Is there a gap in a qutrit chain with the moves 02 ↔ 11 and 12 ↔ 21?

Each site of an infinite chain has the states |0⟩, |1⟩, |2⟩, and H = Σhᵢ, where hᵢ acts on 2 consecutive sites as P₁ + P₂ + P₃, with orthogonal projectors on
P₁: |02⟩ − |11⟩
P₂: 3|12⟩ − 2|21⟩
P₃: |01⟩
Bound Δ, the infimum of the positive spectrum over all finite defects and domain walls between zero-energy states.

All bounds are rounded outwards (lower ones down, upper ones up). The percentage width comes from the printed bounds, as does the percentage after “at least”, which is rounded down.

The moves conserve the count N(1) + 2N(2). Up to period 3, the repeating patterns on which no term acts are 0 and 2.

Upper bounds. H maps a finite defect in such patterns only to other shapes and positions of it, and any positive level among these is at least Δ (z is the Bloch phase per step, tried at ±1). A search of hundreds of defects for low levels gave these examples:
- …000 1 000… cannot move. On it H = 1.
- …000 2 000… and …000 11 000… form a closed class, which stays in place. On it 2H = [[1,−1], [−1,3]]. Here the lowest level is (2 − √2)/2 ≤ 0.2929.
- …222 1 222… only hops, in steps of 1. On it 13H = 13 − 6z − 6z⁻¹. At z = 1 this is 1/13.
- …222 012 000… reaches more than 1000 shapes. Keeping 3, 10, 40, 200, 1000 of them, always adding the narrowest neighbour (widths up to 3, 4, 6, 10, 18), and minimizing ⟨H²⟩/⟨H⟩, which ignores zero modes, gives Δ ≤ 0.577, 0.323, 0.118, 0.0317, 0.02414.

On 3 sites, h₁+h₂ splits the strings on which it acts into connected classes:
001 (and 3 more with this spectrum): 1
002 011: [[1,−1], [−1,3]]/2, characteristic polynomial 2x² − 4x + 1, eigenvalues (2 − √2)/2, (2 + √2)/2
012 021 102 111: [[44,−12,0,0], [−12,21,0,−13], [0,0,13,−13], [0,−13,−13,26]]/26, characteristic polynomial 52x⁴ − 208x³ + 255x² − 94x + 4, eigenvalues 0.0487, 0.563, 1.44, 1.95
020 110 (and 1 more with this spectrum): [[1,−1], [−1,1]]/2, eigenvalues 0, 1
022 112 121 202 211: [[13,−13,0,0,0], [−13,31,−12,0,0], [0,−12,26,0,−12], [0,0,0,13,−13], [0,0,−12,−13,21]]/26, characteristic polynomial x(338x⁴ − 1352x³ + 1787x² − 870x + 115), eigenvalues 0, 0.207, 0.709, 1.29, 1.79
122 212 221: [[9,−6,0], [−6,13,−6], [0,−6,4]]/13, eigenvalues 0, 7/13, 19/13

Lower bounds. Let εₘ be the least nonzero level of m consecutive terms with open ends. Terms more than 1 apart commute, so their products are ≥ 0, and ‖h‖ ≤ 1. Squaring the block and adding its translates, as Knabe did, then gives Δ ≥ (mεₘ − 1)/(m − 1), which no length below makes positive. More flexibly, a semidefinite program makes Σᵢⱼhᵢhⱼ/(m − |i − j|) − γΣhᵢ/m + Y⊗1 − 1⊗Y ≥ 0 on the block, where Y acts on the excited states of m − 1 terms, within each class of strings that they connect. Over all translates Y cancels and only distant products are missing, so H² ≥ γH and Δ ≥ γ.
m | largest matrix | εₘ ≥ | in the class of | unknowns in Y | γ | seconds
2 | 5 | 0.0487 | 012 | 3 | fails (≈ −0.55) | 0.02
3 | 12 | 0.0335 | 0122 | 32 | fails (≈ −0.030) | 0.03
4 | 30 | 0.0282 | 01222 | 227 | 0.0184 | 0.5
5 | 76 | 0.0260 | 012222 | 1508 | 0.02342 | 2
6 | 196 | 0.0250 | 0122222 | – | not run | 0.2

What mattered at m = 5. Each version of that inequality is limited by a worst block state (uncertified), whose products at distance 0, 1, … add up to about the best γ, in units of its energy. With Y = 0 it has <1, 2, 9, 49, 40% of its energy on successive terms, whereas Y forces equal shares.
version | % of its energy in the leading parts of h | products by distance | γ
Y = 0 | P₂: 49, P₃: 32, P₁: 19 | 1.000, −1.230, 0.019, 0.001, ≈0 | none
no products beyond distance 1 | P₂: 60, P₁: 28, P₃: 12 | 1.000, −1.125 | none
full | P₂: 52, P₃: 29, P₁: 19 | 1.0000, −1.0000, 0.0225, 0.0009, ≈0 | 0.02342

So 0.02342 ≤ Δ ≤ 0.02414, a width of 3.0% of the upper bound. The level ε₆ exceeds Δ by at least 3.5%.